Rotational levels of ²³Na¹⁴N⁻ up to J = 80

For the ⁴Σ⁻ state of ²³Na¹⁴N⁻, with electron spin ignored, let ρ = r/(2.339 Å) > 0 be the scaled bond length and z = 1 − 1/ρ. At rotational quantum number J, in cm⁻¹,

H_J = 0.3541(−d²/dρ² + J(J + 1)/ρ²) + V, V = 72200z² − 108000z³ − 31000z⁴ − 97000z⁵ + 950000z⁶.

The constant B = 0.3541 belongs to the reduced mass 8.7024 u. V was fitted to B3LYP/def2-TZVPPD energies from 2.03 to 2.98 Å (rms error 1 cm⁻¹ about its unrounded minimum) and made to keep a single well outside that range; the rounded numbers define H_J.

Bound the lowest eigenvalue E(J) for J ≤ 80, and the rotational constant B₀ = 0.3541⟨1/ρ²⟩ of the J = 0 state. All claims are about this model, not about experiment.

Bounds, including the coefficients of linear ones, the range of B₀'s percentage change and any figure marked "at least", are rounded outwards (lower ones down, upper ones up). Gaps and percentages come from the printed numbers.

By Sturm's theorem V ≥ 40820(z − 0.00054)² − 0.03 for all z < 1. The right side is Kratzer's potential, 40820/ρ² − 81595.91/ρ + 40775.9. Its 1/ρ² term joins the centrifugal one, leaving a Coulomb problem at any J. With g = 40820/0.3541 = 115278.170 and n = ½ + √(g + (J + ½)²),

E(J) ≥ 40820·0.99946²·(1 − g/n²) − 0.03.

At J = 0, n = 340.026759 and E ≥ 119.8; at J = 80, n = 349.438992 and E ≥ 2280.5. The curve 39700(z + 0.004)² − 2, also under V and with its own g = 112115.222, gives a lower bound β on the next level when n is raised by 1.

Trial functions ρ^p exp(−bρ) have rational moments. For J = 0 take p = 450.1 and b = 448, so that (900.2 − k)⟨zᵏ⁺¹⟩ = (4.2 − 2k)⟨zᵏ⟩ + k⟨zᵏ⁻¹⟩ and ⟨z⟩ = 0.00467, ⟨z²⟩ = 0.0011235, ⟨z³⟩ = 1.064×10⁻⁵, ⟨z⁴⟩ = 3.74×10⁻⁶, ⟨z⁵⟩ = 3.16×10⁻⁸ and ⟨z⁶⟩ = 2.07×10⁻⁸. The kinetic energy is 0.3541·448²/899.2 = 79.036 and ⟨V⟩ = 81.118 − 1.149 − 0.116 − 0.003 + 0.020. The sum ε, rounded up below, is an upper bound, and with the variance σ² Temple's lower bound is ε − σ²/(β − ε).

J | Kratzer's bound | p | b | ε | σ² | β | Temple's bound
0 | 119.8 | 450.1 | 448 | 158.91 | 98.2 | 354.2 | 158.40
20 | 267.2 | 448.1 | 445 | 306.08 | 98.6 | 501.6 | 305.57
40 | 689.3 | 442.74 | 437 | 730.06 | 99.5 | 923.5 | 729.53
60 | 1369.1 | 434.15 | 424 | 1420.41 | 100 | 1602.6 | 1419.85
80 | 2280.5 | 421.2 | 405 | 2359.39 | 102 | 2512 | 2358.71

At J = 80 the gap between the bounds, relative to the rotational energy 2200, is 3.6% with Kratzer's curve (100 ms) and 0.031% with Temple's (70 ms, given β). Mixing in the powers ρ^(p−2) to ρ^(p+2) gives [2359.2623, 2359.2641], or 8.2×10⁻⁵% (3 ms, given β, p and b), and with ρ^(p−4) to ρ^(p+4) the gap is 2.3×10⁻⁷% (7 ms). Those nine functions give 158.802774 ≤ E(0) ≤ 158.802777, 305.973325 ≤ E(20) ≤ 305.973328, 729.947163 ≤ E(40) ≤ 729.947166, 1420.291955 ≤ E(60) ≤ 1420.291958 and 2359.263897 ≤ E(80) ≤ 2359.263902.

H_J is linear in λ = J(J + 1), so E is a minimum of linear functions and concave in λ. It lies above the chord from λ = 0 to 6480, and below the line given by the J = 0 trial function, whose ⟨1/ρ²⟩ is 896²/(900.2·899.2). For all 81 values of J at once,

158.802 + 0.339577λ ≤ E(J) ≤ 158.91 + 0.351194λ.

At J = 40 (λ = 1640) this reads 715.70828 ≤ E ≤ 734.86816. The chord loses 14 there, against 41 for Kratzer's curve.

B₀ is the slope at λ = 0, so it lies between the slopes of the chords on either side. The operator is just as well defined for the unphysical λ = ±¼. Thirteen functions give E ≥ 158.71499093 at λ = −¼, E ≤ 158.80277654 at 0 and E ≥ 158.89056190 at ¼, so 0.3511414 ≤ B₀ ≤ 0.3511425. Zero-point motion thus changes the rotational constant of ²³Na¹⁴N⁻ by −0.8356% to −0.8352%. Dunham's first-order estimate, with ω = 2√(0.3541·72200) and a₁ = −108000/72200 − 2, is B + 3B²(1 + a₁)/ω = 0.3511642, too high by at least 2.1×10⁻⁵.

Concavity also makes the rigid rotor E(0) + B₀λ an upper bound. Its certified excess, beside the usual centrifugal estimate (0.3541²/72200)λ², is:

J | excess | estimate
20 | [0.30883, 0.30931] | 0.30635
40 | [4.7275, 4.7294] | 4.6709
60 | [23.6883, 23.6924] | 23.264
80 | [74.9351, 74.9423] | 72.92

At J = 80 the estimate is too low by at least 2.0.

Gaps and ratios use the printed bounds unless stated. Intermediate decimals and uncertified values are each rounded from full precision.